Stability against breakup of charges (+2, −1, −3, +2) of masses (10, 2, 2, 1)

Four point charges move in continuous three-dimensional space, with H = Σ pᵢ²/2mᵢ + Σᵢ<ⱼ qᵢqⱼ/rᵢⱼ and ħ = 1. Particles 1 to 4 have charges +2, −1, −3, +2 and masses 10, 2, 2, 1. E is the bottom of the spectrum, at zero total momentum. Labels such as 12 name groups of particles. Is there a bound state, and by how much?

All bounds are rounded outwards (lower ones down, upper ones up). Percentages come from the printed numbers and, except the first trial function's, are rounded down.

By the HVZ theorem the continuum starts at the lowest breakup into two fragments. A trial energy proves binding only against lower bounds on those. A fragment with no attraction counts as 0, and a pair with attraction −g/r and ν = 1/mᵢ + 1/mⱼ has −g²/(2ν). Triples are bounded below by a verified local energy (Barta) or by their pairs. Upper bounds come from Gaussians or from their own breakups. Rounded outwards:
12: g = 2, ν = 0.6, energy [−3.334, −3.333]
13: g = 6, ν = 0.6, energy −30
24: g = 2, ν = 1.5, energy [−1.334, −1.333]
34: g = 6, ν = 1.5, energy −12
123: [−30.058, −30.000], not shown to be below its pair 13
124: [−3.339, −3.333], not shown to be below its pair 12
134: [−32.008, −31.929], at least 6.4% below its pair 13
234: [−12.020, −12.000], not shown to be below its pair 34

The breakups are:
fragments | their charges | energy
134 + 2 | +1, −1 | [−32.008, −31.929]
13 + 24 | −1, +1 | [−31.334, −31.333]
123 + 4 | −2, +2 | [−30.058, −30.000]
12 + 34 | +1, −1 | [−15.334, −15.333]
234 + 1 | −2, +2 | [−12.020, −12.000]
124 + 3 | +3, −3 | [−3.339, −3.333]
14 + 23 | +4, −4 | 0
The lowest is 134 + 2. If the lowest breakup has oppositely charged fragments, their 1/r tail binds them. Here every breakup is of that type. So the system is bound whatever a trial function gives.

A first trial function is exp(−Σ aᵢⱼrᵢⱼ²), with a₁₂ = 0.20, a₁₃ = 28, a₂₄ = 0.34, a₃₄ = 0.44 and the rest zero. Its kinetic energy is (3/2)Σaν ≈ (3/2)(0.20 × 0.6 + 28 × 0.6 + 0.34 × 1.5 + 0.44 × 1.5) ≈ 27.1. Each ⟨1/r⟩ is √(8/(πΩ)), where Ω is the pair's resistance in a network of conductances aᵢⱼ: Ω₁₂ = 2.561, Ω₁₃ = 0.03559, Ω₁₄ = 1.789, Ω₂₃ = 2.562, Ω₂₄ = 2.097, Ω₃₄ = 1.769. The potential energy is −2 × 0.9972 − 6 × 8.459 + 4 × 1.193 + 3 × 0.9970 − 2 × 1.102 − 6 × 1.200 ≈ −54.4. The total, about −27.3, is 15% short of −32.008.

Sums of such Gaussians, with every aᵢⱼ locally optimized as a random search adds terms, under a growing cap on their widths, give in ball arithmetic the upper bounds U. Margins are relative, and rounded down.
Gaussians | U | margin below −32.008 | below −31.929 (no proof) | seconds
1 | −27.4 | −14.4% | −14.2% | 0.02
3 | −31.8 | −0.650% | −0.405% | 0.06
8 | −32.3 | 0.912% | 1.16% | 0.2
20 | −32.556 | 1.71% | 1.96% | 0.8
60 | −32.609 | 1.87% | 2.12% | 2.1
200 | −32.614 | 1.89% | 2.14% | 13

U first passes −32.008 with eight Gaussians. The system is bound, by at least 0.606. A separate splitting of H into triples gives E ≥ −33.06, so the binding energy is at most 1.14.

In the last trial state (⟨1/r⟩ is rounded so as to raise the energy, and ⟨r⟩ is uncertified):
pairs | qᵢqⱼ | ⟨1/r⟩ | ⟨r⟩ | ⟨r⟩ of the pair alone
12 | −2 | 1.0268 | 1.28 | 0.450
13 | −6 | 9.9225 | 0.152 | 0.150
14 | +4 | 1.8186 | 0.792 | –
23 | +3 | 1.0116 | 1.29 | –
24 | −2 | 1.2015 | 1.23 | 1.13
34 | −6 | 1.9242 | 0.792 | 0.375